Is there a gap in a qubit chain with the move 011 ↔ 110?

Each site of an infinite chain has the states |0⟩, |1⟩, and H = Σhᵢ, where hᵢ acts on 3 consecutive sites as P₁ + (1/2)P₂, with orthogonal projectors on
P₁: |011⟩ − |110⟩
P₂: |111⟩
Bound Δ, the infimum of the positive spectrum over all finite defects and domain walls between zero-energy states.

All bounds are rounded outwards (lower ones down, upper ones up).

The moves conserve the count N(1). Up to period 3, the repeating patterns on which no term acts are 0, 01 and 001.

On 4 sites, h₁+h₂ splits the strings on which it acts into connected classes:
0011 0110 1100: [[1,−1,0], [−1,2,−1], [0,−1,1]]/2, eigenvalues 0, 1/2, 3/2
0111 1101 (and 1 more with this spectrum): [[2,−1], [−1,1]]/2, characteristic polynomial 4x² − 6x + 1, eigenvalues (3 − √5)/4, (3 + √5)/4
1111: 1

On 5 sites, h₁+h₂+h₃ has these classes:
00011 00110 01100 11000: [[1,−1,0,0], [−1,2,−1,0], [0,−1,2,−1], [0,0,−1,1]]/2, characteristic polynomial x(x − 1)(2x² − 4x + 1), eigenvalues 0, (2 − √2)/2, 1, (2 + √2)/2
00111 01101 11001 (and 1 more with this spectrum): [[2,−1,0], [−1,2,−1], [0,−1,1]]/2, characteristic polynomial 8x³ − 20x² + 12x − 1, eigenvalues 0.0990, 0.777, 1.62
01011 01110 11010: [[1,−1,0], [−1,3,−1], [0,−1,1]]/2, characteristic polynomial (2x − 1)(4x² − 8x + 1), eigenvalues (2 − √3)/2, 1/2, (2 + √3)/2
01111 11011 11110: [[3,−1,0], [−1,2,−1], [0,−1,3]]/2, eigenvalues 1/2, 3/2, 2
10111 11101: [[2,−1], [−1,2]]/2, eigenvalues 1/2, 3/2
11111: 3/2

On 6 sites, h₁+h₂+h₃+h₄ has these lowest classes:
000011 000110 001100 011000 110000: [[1,−1,0,0,0], [−1,2,−1,0,0], [0,−1,2,−1,0], [0,0,−1,2,−1], [0,0,0,−1,1]]/2, characteristic polynomial x(4x² − 6x + 1)(4x² − 10x + 5), eigenvalues 0, (3 − √5)/4, (5 − √5)/4, (3 + √5)/4, (5 + √5)/4
000111 001101 011001 110001 (and 1 more with this spectrum): [[2,−1,0,0], [−1,2,−1,0], [0,−1,2,−1], [0,0,−1,1]]/2, characteristic polynomial (2x − 1)(8x³ − 24x² + 18x − 1), eigenvalues 0.0603, 1/2, 1.17, 1.77
001011 001110 011010 110010 (and 1 more with this spectrum): [[1,−1,0,0], [−1,3,−1,0], [0,−1,2,−1], [0,0,−1,1]]/2, characteristic polynomial 16x⁴ − 56x³ + 56x² − 16x + 1, eigenvalues 0.0865, 0.331, 1.10, 1.98

Lower bounds. Let εₘ be the least nonzero level of m consecutive terms with open ends. Terms more than 2 apart commute, so their products are ≥ 0, and ‖h‖ ≤ 1. Squaring the block and adding its translates, as Knabe did, then gives Δ ≥ (mεₘ − 2²)/(m − 2), which no length below makes positive. A semidefinite program also looks for a γ for which H² − γH splits into positive m-term pieces and positive distant products, so Δ ≥ γ.
m | largest matrix | εₘ ≥ | in the class of | unknowns in the program | γ | seconds
3 | 4 | 0.0990 | 00111 | 10 | none | 0.01
4 | 6 | 0.0603 | 000111 | 34 | none | 0.02
5 | 10 | 0.0405 | 0000111 | 102 | none | 0.04
6 | 15 | 0.0290 | 00000111 | 291 | none | 0.09
7 | 21 | 0.0218 | 000000111 | – | not run | 0.06
8 | 35 | 0.0170 | 0000000111 | – | not run | 0.09
9 | 56 | 0.0136 | 00000000111 | – | not run | 0.2

Upper bounds. H maps a finite defect in such patterns only to other shapes and positions of it, and any positive level among these is at least Δ (z is the Bloch phase per step, tried at ±1). A search of hundreds of defects for low levels gave these examples:
- …0101 1 1010… only hops, in steps of 2. On it 2H = 3 − z − z⁻¹. At z = 1 this is 1/2.
- …001001 1 100100… and …010010 11 010010… form a closed class, which travels in steps of 3. On it 2H = [[3,−1−z⁻¹], [−1−z,2]]. At z = 1 the lowest level is (5 − √17)/4 ≤ 0.2193.
- …000 11 000… only hops, in steps of 1. On it 2H = 2 − z − z⁻¹. Its rank is 0 at z = 1 but 1 at z = −1. So a band rises continuously from zero, as about 0.50 times the squared change in wave number.

Hence Δ = 0, and no block of any length could give a positive bound.